N-representability conditions beyond T1 and T2: two empty orbitals and four lone pairs of hydroxyacetone with its C2–O3 bond stretched to 2.50 Å

Hydroxyacetone (C₃H₆O₂, SMILES CC(=O)CO, with its heavy atoms numbered from the left), with its C2–O3 bond stretched from 1.21 to 2.50 Å. We keep 8 electrons in 6 localized RHF/6-31G orbitals, and freeze the other 32. Filled in the mean field: 1 = s(O3), 2 = sp(C2), 3 = p(O3), 4 = p′(O3). Empty: 5 = p(C2), 6 = p′′(O3).

H = Σ h_pq E_pq + ½ Σ (pq|rs)(E_pq E_rs − δ_qr E_ps), where E_pq = a_p†a_q + b_p†b_q, and a and b annihilate up and down electrons. Our bounds are for this finite model, defined by these rounded integrals, with h_pq = h_qp, (pq|rs) = (qp|rs) = (rs|pq) and all others zero. All energies are in millihartree.
h11 = −5279, h22 = −2762, h33 = −4599, h44 = −4609, h55 = −2043, h66 = −4485, h12 = −66, h13 = 1, h16 = −88, h23 = 6, h26 = −543, h45 = 96
(11|11) = 795, (11|22) = 286, (11|33) = 761, (11|44) = 764, (11|55) = 203, (11|66) = 733, (22|22) = 605, (22|33) = 280, (22|44) = 280, (22|55) = 514, (22|66) = 332, (33|33) = 786, (33|44) = 710, (33|55) = 202, (33|66) = 684, (44|44) = 792, (44|55) = 202, (44|66) = 686, (55|55) = 603, (55|66) = 244, (66|66) = 736
(12|12) = 10, (13|13) = 155, (14|14) = 156, (16|16) = 146, (23|23) = 3, (24|24) = 3, (25|25) = 65, (26|26) = 62, (34|34) = 39, (36|36) = 37, (45|45) = 1, (46|46) = 37, (56|56) = 6
(11|12) = −1, (11|16) = −5, (11|23) = −2, (11|26) = 122, (11|45) = −24, (22|12) = 5, (22|13) = 1, (22|16) = 43, (22|23) = −1, (22|26) = −89, (22|45) = 7, (33|12) = 2, (33|13) = −2, (33|16) = 5, (33|23) = −2, (33|26) = 111, (33|45) = −21, (44|12) = 1, (44|13) = −1, (44|16) = 4, (44|23) = −1, (44|26) = 111, (44|45) = −25, (55|12) = −1, (55|16) = 28, (55|23) = −1, (55|26) = −94, (55|45) = 11, (66|12) = 3, (66|13) = −1, (66|16) = 11, (66|23) = −1, (66|26) = 108, (66|45) = −19
(12|16) = 36, (12|26) = 2, (13|23) = 2, (13|36) = 4, (14|15) = −7, (14|24) = 1, (14|25) = 6, (14|34) = −1, (14|46) = 4, (15|25) = −2, (15|56) = 1, (16|26) = −4, (16|36) = −1, (16|45) = 2, (23|36) = 9, (24|25) = 4, (24|46) = 9, (24|56) = −1, (25|46) = 1, (25|56) = −18, (26|45) = −7, (34|35) = −2, (46|56) = −2

We want a narrow window on the energy E of the lowest singlet. What should we reach for if even the three-index conditions T1 and T2 aren't enough? The variational 2-RDM (two-electron reduced density matrix) lower bound, or bootstrap, is a semidefinite program. Its unknowns are the one- and two-body moments (expectation values), and it minimizes ⟨H⟩ under conditions that the true state meets. The moments that it finds, the minimizer, need not be those of any state. They can be taken real, and averaged over spin rotations and the changes of orbitals' signs that leave H unchanged. We start with the sum rules ⟨N⟩ = 8, ⟨E_pq N⟩ = 8⟨E_pq⟩ and ⟨S²⟩ = 0, and with ⟨O†O⟩ ≥ 0 for every O that removes two electrons (the P condition), adds two (Q) or moves one (G). Once we have added the three-index conditions, we set a target for the gap. At each step we try several further conditions, and keep the cheapest that meets the target, or else the cheapest that gains at least two thirds as much as the best.

For orbital 1, say, n1 = E11, m1 = 2 − n1, S1 is its spin, and z1 and s1 project on zero and single occupation. A configuration lists the number of electrons in each orbital. The upper bound comes from a trial state, here the lowest singlet eigenvector, at −19971.832. Its main configurations, with their weights rounded down, are 222200 48.3%, 212111 35.7%, 222110 10.8%, 222002 1.5%, 220202 1.4%, 202220 0.66%. Numbers are computed in floating point unless they are called proved. Proved bounds are rounded outwards. Unproved energies and gains can be off by 1 in their last digit, as we round them so that they add up. Working uses the printed numbers, an expectation value given without working uses the unrounded moments, and a 0 may be a small number rounded.

P, Q and G give −19987.569, which leaves a gap of 15.737. We show a few of the moments, rounded, in units of 10⁻³. We mostly pick ones that differ a lot from the trial state's, or that a test below depends on.
moment | meaning | trial state | minimizer
m2 | holes in sp(C2) | 389 | 394
m4 | holes in p′(O3) | 504 | 429
z2 | sp(C2) empty | 14 | 60
S2·S4 | spin correlation of sp(C2) and p′(O3) | −158 | −102
S5·S6 | spin correlation of p(C2) and p′′(O3) | −158 | −96
E52² | a pair from sp(C2) to p(C2) | −124 | −167
E62² | a pair from sp(C2) to p′′(O3) | −105 | −351
Against the trial state, the minimizer changes the terms of H that move no electrons by −3.70. Among the others, it saves most on moving a pair from sp(C2) to p′′(O3) (−15.26).
With K = n5 + n6 electrons excited, ⟨K(K − 1)⟩/⟨K⟩ would be 1 for double excitations alone. It is 0.90 in the trial state and 1.23 in the minimizer, whose excitations come in larger bunches.

Erdahl's T1 condition is ⟨O†O + OO†⟩ ≥ 0 for any sum O of products of three annihilators. The three-body terms cancel. T2 is like T1, but for products of a creator followed by two annihilators. The negative eigenvalues of the whole T1 matrix, over spin orbitals, add up to −477 in those units, with most weight on products of the orbitals 255 (14%), 256 (12%), 245 (10%) and 266 (9%). Those of T2 add up to −3110, led by 4†25 (7%), 6†25 (6%), 4†26 (5%) and 6†45 (5%).

To find the numbered tests, we scan thousands of simple inequalities at the minimizer, and pick a few that it breaks, favouring short ones with a large estimated gain.

(1) The spin of p(C2) can couple to sp(C2) only while that holds one electron, and S2·S5 is −¾ in a singlet and ¼ in a triplet. So S2·S5 ≤ ¼ s2.
⟨¼ s2 − S2·S5⟩ = ¼(274) − 81 = −12.5, which is impossible. The trial state gives 2.6.

(2) W = 3 S2·S6 − 5 S2·S5 vanishes unless sp(C2) has an unpaired electron. If only orbital 6 has one too, W ≥ −9/4, and if only 5 has, W ≥ −5/4. If both have, W is −½ in the quartet and −3 or 4 in the doublets. So W ≥ −3 s2.
⟨3 s2 + 3 S2·S6 − 5 S2·S5⟩ = 3(274) + 3(−192) − 5(81) = −159, which is impossible. The trial state gives 42.

T2′ extends T2 by letting each of its two squares add its own single annihilators, on any of the same orbitals, to O.
Adding all of T1, which costs 2695, leaves 7.811. Adding all of T2′ as well, which costs 30201, leaves 3.487.

Step 1. Together they give −19975.319, which leaves a gap of 3.487. We set a target of 0.2. The unit is now 10⁻⁴.
moment | meaning | trial state | minimizer
m2 | holes in sp(C2) | 3894 | 4695
n6 | electrons in p′′(O3) | 4401 | 5185
S2·S6 | spin correlation of sp(C2) and p′′(O3) | −2011 | −2503
E62 | an electron from sp(C2) to p′′(O3) | 2560 | 3069
E62² | a pair from sp(C2) to p′′(O3) | −1047 | −1227
Against the trial state, the minimizer changes the terms of H that move no electrons by +22.10. Among the others, it saves most on moving an electron from sp(C2) to p′′(O3) (−28.91).

We can ask that a few orbitals have a positive reduced density matrix, with only the electron numbers and spins that the other orbitals can complete. Its higher moments are new unknowns, shared with any other condition on those orbitals.
A condition's cost is its number of Lagrange multipliers: one for an equation or inequality, and r(r + 1)/2 for each spin block with r rows, which makes 2034 for P, Q and G. Its least eigenvalue is that of its matrix at the current minimizer, in the moments' units, with a row for each distinct product of operators. Its gain is the rise in the bound when we add it and solve again. A density matrix has a row for each allowed state. Higher moments are chosen to make the least eigenvalue as large as possible, even where kept conditions share them.
To search for good orbitals for a type and size of condition, we find its least eigenvalue on up to 20 sets, and try those where it is lowest.
condition | cost | least eigenvalue | gain
density matrix of {2,5,6} | 91 | −11 | 2.906
density matrix of {1,2,5,6} | 507 | −5.9 | 3.244
density matrix of {2,3,4,6} | 507 | −7.2 | 2.741
density matrix of {2,4,5,6} | 507 | −5.9 | 3.129
density matrices of all triples | 1820 | −11 | 2.931
We keep the density matrix of {2,5,6}, and the gap falls to 0.581.

Step 2.
moment | meaning | trial state | minimizer
n5 | electrons in p(C2) | 4872 | 5129
n6 | electrons in p′′(O3) | 4401 | 4633
S4·S5 | spin correlation of p′(O3) and p(C2) | −2840 | −2984
E21 | an electron from s(O3) to sp(C2) | 208 | 252
E62 | an electron from sp(C2) to p′′(O3) | 2560 | 2703

The Brillouin conditions are ⟨[H, E_pq]⟩ = 0, which holds in any eigenstate.
condition | cost | least eigenvalue | gain
Brillouin conditions | 15 | – | 0.056
density matrix of {3,4,5} | 91 | −0.10 | 0.003
density matrix of {1,2,5,6} | 507 | −0.32 | 0.338
density matrix of {2,3,4,5} | 507 | −0.14 | 0.030
density matrix of {2,4,5,6} | 507 | −0.82 | 0.223
We keep the density matrix of {1,2,5,6}, and the gap falls to 0.243.

Step 3. The unit is now 10⁻⁵.
moment | meaning | trial state | minimizer
n5 | electrons in p(C2) | 48717 | 50093
S2·S6 | spin correlation of sp(C2) and p′′(O3) | −20111 | −20728
S4·S5 | spin correlation of p′(O3) and p(C2) | −28396 | −29156
E62 | an electron from sp(C2) to p′′(O3) | 25596 | 26361
E62E54 | electrons from sp(C2) to p′′(O3) and from p′(O3) to p(C2) | 76247 | 78011

condition | cost | least eigenvalue | gain
density matrix of {3,4,5} | 91 | −0.25 | 0.000
density matrix of {2,3,4,5} | 507 | −0.95 | 0.025
density matrix of {2,4,5,6} | 507 | −5.6 | 0.193
density matrix of {3,4,5,6} | 507 | −0.74 | 0.009
We keep the density matrix of {2,4,5,6}, and the gap falls to 0.050.

These three additions cost 1105, and meet the target. Leaving out each addition in turn would lose 0.000, 0.308 and 0.193. So the density matrix of {2,5,6}, the costliest that the target can spare, could now be dropped, which would save 91 and leave a gap of 0.050. With our additions but without T2′, the gap would be 0.262.

For the conditions that we kept, the Lagrange multipliers write H as a constant plus terms with nonnegative expectation values (a sum-of-squares certificate, too long to print). Rounding them and the trial state, checking in exact arithmetic and rounding the result outwards proves −19971.883 ≤ E ≤ −19971.832.
Evaluating the certificate in the trial state shows where the remaining gap is, rounded so as to add up: 0.006 in Q, 0.002 in all of T1, 0.019 in all of T2′, 0.013 in the density matrix of {1,2,5,6} and 0.010 in the density matrix of {2,4,5,6}. The other conditions have under 0.001 each.